Exact dimer ground states of the spin-(2, 2, ½) bond-alternating diamond chain

Each cell n ∈ ℤ has spins aₙ, bₙ and cₙ of lengths 2, 2 and ½ (ħ = 1), in that order. With Tₙ = aₙ + bₙ,

H = D + λV, D = Σₙ 0.5 Tₙ², V = Σₙ [cₙ·Tₙ₊₁ + 2 cₙ·Tₙ].

Singlets on these dimers have energy 0. Bracket the range −λ₋ ≤ λ ≤ λ₊ in which no state is lower.

If C is a spin, or a sum of spins, outside a dimer of total spin T, and has length at most ℓ, then −r T²/2 ≤ C·T ≤ ℓ T²/2, with r = 1 for ℓ = ½ and ℓ + 1 otherwise, the triplet being the worst case. H ≥ 0 as long as each dimer's term in D pays for its terms in λV.

For λ > 0, the terms of V, grouped by dimer, obey (cₙ₋₁ + cₙ)·Tₙ + cₙ·Tₙ ≥ −(2 + 1) Tₙ²/2, so λ₊ ≥ 1/3.

Any state with ⟨λV⟩ < 0 wins once |λ| > ⟨D⟩/|⟨V⟩|. Trial states that gained little or nothing are left out. As a product state that repeats every two cells, couple a₁ with b₁ to a singlet, so that ⟨a₁·b₁⟩ = −6; couple a₂ + c₂ (spin 5/2) with b₂ to total spin ½, pointing down, so that ⟨a₂·b₂⟩ = −28/5, ⟨b₂·c₂⟩ = −7/5, ⟨aᶻ₂⟩ = −14/15, ⟨cᶻ₂⟩ = −7/30 and ⟨bᶻ₂⟩ = 2/3; point c₁ up. Per cell this has ⟨D⟩ = 1/5 and ⟨V⟩ = −7/15, so λ₊ ≤ 3/7 ≈ 0.4286. The best state of a finite run, with singlets and unpolarized lone spins elsewhere, gives λ₊ ≤ 1/3 on c₁…c₂ (total spin 0). So λ₊ = 1/3 exactly. The upper bound comes from the finite run c₁…c₂, by a separate certificate that is not printed.

For λ < 0, the terms of −V, grouped by dimer, obey −(cₙ₋₁ + cₙ)·Tₙ − cₙ·Tₙ ≥ −(1 + 1/2) Tₙ²/2, so λ₋ ≥ 2/3.

As a product state that repeats every cell, point a₁, b₁, c₁ up. Per cell this has ⟨D⟩ = 10 and ⟨V⟩ = 6, so λ₋ ≤ 5/3. Finite runs give λ₋ ≤ 1 on a₁b₁c₁ (total spin 3/2) and 2/3 on c₁…c₂ (2). So λ₋ = 2/3 exactly. The upper bound comes from the finite run c₁…c₂, by a separate certificate that is not printed.